Gap of a valence-bond solid of spin 5/2

An infinite chain repeats the sites A, B, of spins 5/2, 5/2. H = Σhᵢ has P(4) + 3P(5) on AB and P(3) + 3P(4) + 9P(5) on BA, where P(J) projects two neighbours on total spin J. Bound the bulk gap Δ.

All bounds are rounded outwards (lower ones down, upper ones up). The percentage width comes from the printed bounds, as does the percentage after “at least”, which is rounded down.

The ground state Ω has n = 2, 3 spin-½ singlets on AB, BA, which caps J at 3, 2, and is unique by the AKLT argument. With x = Sᵢ·Sᵢ₊₁:
AB: J = 0, 1, 2, 3, 4, 5 has x = −35/4, −31/4, −23/4, −11/4, 5/4, 25/4, so h = −(4x + 35)(4x + 31)(4x + 23)(4x + 11)(4x − 35)/19353600
BA: J = 0, 1, 2, 3, 4, 5 has x = −35/4, −31/4, −23/4, −11/4, 5/4, 25/4

Upper bounds. The single mode ΣuᵢSᵢᶻΩ is orthogonal to Ω. Sᵢᶻ raises a bond's total spin J by at most 1, so the bond costs K|uᵢ − uᵢ₊₁|², with K the product of the top J's probability, the mean squared matrix element and the first penalty. Correlations are ⟨SᵢᶻSⱼᶻ⟩ = (Sᵢ+1)(Sⱼ+1)/3 times −n/(n+2) for each bond between.
bond | J: probability | squared element | K | −n/(n+2)
AB | 0: 1/8, 1: 63/200, 2: 7/20, 3: 21/100 | 3 → 4: 20/21 | 1/5 | −1/2
BA | 0: 2/9, 1: 7/15, 2: 14/45 | 2 → 3: 27/20 | 21/50 | −3/5
For uᵢ = (−1)ⁱ a cell has energy 62/25 and squared norm 77/3, so Δ ≤ 186/1925. Optimizing a plane wave that alters Ω's matrix-product tensors on 1, 2, 3 sites (17, 98, 486 parameters, 1 s) gives Δ ≤ 0.0927, 0.0674, 0.0657 at a phase per cell of 0. On 2 sites, waves with Sᶻ = 0, 1, 2 give 0.0674, 0.0674, 0.192.

On three sites the penalized spins of the two bonds overlap by 6j symbols. The lowest sectors of h₁ + h₂ with several states in which both bonds can be penalized:
sites | total spin | bond spins | overlaps | least nonzero level
ABA | 3/2 | 4 × 3,4 | [[√21/14,1/14]] | 98E³ − 490E² + 674E − 261 = 0, E = 0.6694
ABA | 5/2 | 4,5 × 3,4,5 | [[19√7/84,1/4,√11/84], [5√77/252,√11/84,1/252]] | 0.3457
ABA | 7/2 | 4,5 × 3,4,5 | [[√77/14,1/2,1/7], [√77/21,1/7,1/42]] | 0.1017
ABA | 9/2 | 4,5 × 3,4,5 | [[√35/28,19/28,√91/28], [√65/12,√91/28,1/12]] | 1176E⁴ − 19992E³ + 104597E² − 195248E + 95832 = 0, E = 0.7524
ABA | 11/2 | 4,5 × 3,4,5 | [[−√13/6,1/2,√14/6], [√182/18,√14/6,2/9]] | 54E³ − 918E² + 4475E − 6224 = 0, E = 2.425
ABA | 13/2 | 4,5 × 4,5 | [[−1/2,√3/2], [√3/2,1/2]] | E² − 16E + 57 = 0, E = 8 − √7
BAB has the same least levels as ABA.
Over all sectors, listed or not, the nonzero levels are at least 0.1017 on ABA and BAB. As H² ≥ Σ(hᵢ + hᵢ₊₁)² − Σhᵢ², and h² is at most its largest weight times h, H² ≥ γH holds with γ, set by BA, equal to 0.1017 + 0.1017 − 9, which is not positive.

Lower bounds. Let εₘ be the least nonzero level of m consecutive terms with open ends. Terms more than 1 apart commute, so their products are ≥ 0, and ‖h‖ ≤ 9. Squaring the block and adding its translates, as Knabe did, then gives Δ ≥ (mεₘ − 9)/(m − 1), which no length below makes positive. More flexibly, a semidefinite program makes Σᵢⱼhᵢhⱼ/(m − |i − j|) − γΣhᵢ/m + Y⊗1 − 1⊗Y ≥ 0 on the block, where Y acts on the excited states of m − 1 terms, within each total spin. Over all translates Y cancels and only distant products are missing, so H² ≥ γH and Δ ≥ γ.
m | largest matrix | εₘ ≥ | its total spin and sites | unknowns in Y | γ | seconds
2 | 6 | 0.1017 | 7/2, ABA | 5 | fails (≈ −1.1) | 0.05
3 | 24 | 0.0925 | 1, BABA | 114 | fails (≈ −0.087) | 0.2
4 | 120 | 0.0841 | 7/2, ABABA | 2704 | 0.0556 | 9.7

What mattered at m = 4. Each version of that inequality is limited by a worst block state (uncertified), whose products at distance 0, 1, … add up to about the best γ, in units of its energy. With Y = 0 it has 17, 33, 33, 17% of its energy on successive terms (averaged over degenerate states), whereas Y forces equal shares, on average over where the block starts.
version | % of its energy in the leading parts of h | products by distance | γ
Y = 0 | AB(4): 48, BA(3): 43, BA(4): 5, AB(5): 4, the rest: <1 | 1.177, −1.577, 0.204, 0.002 | none
no products beyond distance 1 | AB(4): 46, BA(3): 39, BA(4): 8, AB(5): 7, the rest: <1 | 1.313, −1.658 | none
full | AB(4): 49, BA(3): 44, BA(4): 4, AB(5): 3, the rest: <1 | 1.1344, −1.2834, 0.2016, 0.0030 | 0.0556

So 0.0556 ≤ Δ ≤ 0.0657, a width of 15% of the upper bound. The bound from the best explicit u above is too high by at least 47%.